A particle in a wavy disc with the harmonics 1 and 4

A hard wall follows (ρ cos t, ρ sin t), with ρ = 1 + 0.3 cos t − 0.1 cos 4t. Bound the lowest eigenvalue λ of the continuum −∇² inside.

Bounds, including those on the sums u and v, are rounded outwards (lower ones down, upper ones up). Percentages come from the printed bounds.

The area is 1.05π, so Faber–Krahn gives λ ≥ 5.507. In polar coordinates, these two sums solve −∇²ψ = k²ψ exactly, for k = 2.36 and 2.43:

u = J₀(2.36r) + 0.73 J₁(2.36r) cos θ + 0.03 J₂(2.36r) cos 2θ + 0.47 J₃(2.36r) cos 3θ − 3.2 J₄(2.36r) cos 4θ + 6.3 J₅(2.36r) cos 5θ − 10 J₆(2.36r) cos 6θ
v = J₀(2.43r) + 0.87 J₁(2.43r) cos θ + 0.02 J₂(2.43r) cos 2θ + 0.41 J₃(2.43r) cos 3θ − 2.8 J₄(2.43r) cos 4θ + 5.1 J₅(2.43r) cos 5θ − 8.1 J₆(2.43r) cos 6θ

Along the part of the wall that symmetry doesn't repeat, with each term rounded to four decimals and left out if that gives zero:

t | r | u on the wall | v on the wall
0° | 1.200 | −0.1980 + 0.2913 + 0.0144 + 0.1310 − 0.3538 + 0.2122 − 0.0836 = 0.0135 | −0.2303 + 0.3217 + 0.0097 + 0.1205 − 0.3390 + 0.1946 − 0.0793 = −0.0021
15° | 1.240 | −0.2339 + 0.2582 + 0.0126 + 0.0983 − 0.1957 + 0.0631 = 0.0026 | −0.2643 + 0.2809 + 0.0084 + 0.0902 − 0.1872 + 0.0578 = −0.0142
30° | 1.310 | −0.2894 + 0.1924 + 0.0073 + 0.2310 − 0.2660 + 0.1336 = 0.0089 | −0.3156 + 0.2021 + 0.0048 + 0.2202 − 0.2430 + 0.1262 = −0.0053
45° | 1.312 | −0.2910 + 0.1560 − 0.1083 + 0.4645 − 0.2188 = 0.0024 | −0.3172 + 0.1636 − 0.0989 + 0.4426 − 0.1998 = −0.0097
60° | 1.200 | −0.1980 + 0.1456 − 0.0072 − 0.1310 + 0.1769 + 0.1061 − 0.0836 = 0.0088 | −0.2303 + 0.1608 − 0.0048 − 0.1205 + 0.1695 + 0.0973 − 0.0793 = −0.0073
75° | 1.028 | −0.0106 + 0.0972 − 0.0113 − 0.0674 − 0.1066 + 0.1036 = 0.0049 | −0.0470 + 0.1121 − 0.0077 − 0.0626 − 0.1029 + 0.0956 = −0.0125
90° | 0.900 | 0.1530 − 0.0114 − 0.1348 + 0.0169 = 0.0237 | 0.1176 − 0.0078 − 0.1307 + 0.0162 = −0.0047
105° | 0.872 | 0.1901 − 0.1081 − 0.0095 + 0.0460 − 0.0603 − 0.0490 = 0.0092 | 0.1554 − 0.1275 − 0.0066 + 0.0431 − 0.0585 − 0.0454 = −0.0395
120° | 0.900 | 0.1530 − 0.2065 − 0.0057 + 0.0702 + 0.0674 − 0.0293 − 0.0169 = 0.0322 | 0.1176 − 0.2426 − 0.0039 + 0.0656 + 0.0653 − 0.0271 − 0.0162 = −0.0413
135° | 0.888 | 0.1692 − 0.2936 + 0.0480 + 0.1284 + 0.0389 = 0.0909 | 0.1341 − 0.3455 + 0.0449 + 0.1246 + 0.0361 = −0.0058
150° | 0.790 | 0.3023 − 0.3678 + 0.0048 + 0.0422 + 0.0277 + 0.0081 = 0.0173 | 0.2701 − 0.4374 + 0.0033 + 0.0411 + 0.0257 + 0.0077 = −0.0895
165° | 0.660 | 0.4792 − 0.3987 + 0.0064 − 0.0224 − 0.0217 − 0.0035 = 0.0393 | 0.4529 − 0.4793 + 0.0045 − 0.0212 − 0.0212 − 0.0033 = −0.0676
180° | 0.600 | 0.5582 − 0.3977 + 0.0063 − 0.0245 − 0.0303 − 0.0086 − 0.0016 = 0.1018 | 0.5351 − 0.4800 + 0.0044 − 0.0231 − 0.0296 − 0.0080 − 0.0016 = −0.0028

A fine grid with a bound on the second derivative proves u ≥ 0.0017 and v ≤ −0.0019 on the whole wall. As v(0) = 1, a nodal domain of v lies inside, so λ ≤ 2.43² = 5.9049. If u were negative somewhere inside, that nodal domain would have the level 2.36², and so by Faber–Krahn an area of at least 1.038π. For r ≤ 0.15, |Jₘ(x)| ≤ (x/2)ᵐ/m! gives u ≥ J₀(0.354) − 0.131 > 0. The remaining area 1.0275π is too small. So u is positive, and by Barta λ ≥ 2.36² = 5.5696. Linear programs for the coefficients, which must leave a margin for the gaps in the grid, give:

highest order | lower | upper | gap/upper | time
0 | 3.29 | none found | – | 0.2 s
1 | 4.61 | 7.15 | 36% | 0.4 s
2 | 4.61 | 6.77 | 32% | 0.3 s
4 | 5.28 | 6.15 | 14% | 0.3 s
7 | 5.59 | 5.88 | 4.9% | 0.6 s
11 | 5.66 | 5.81 | 2.6% | 1.1 s
17 | 5.68 | 5.79 | 1.9% | 1.3 s

The best lower bound, 5.68, beats Faber–Krahn by 3.1%.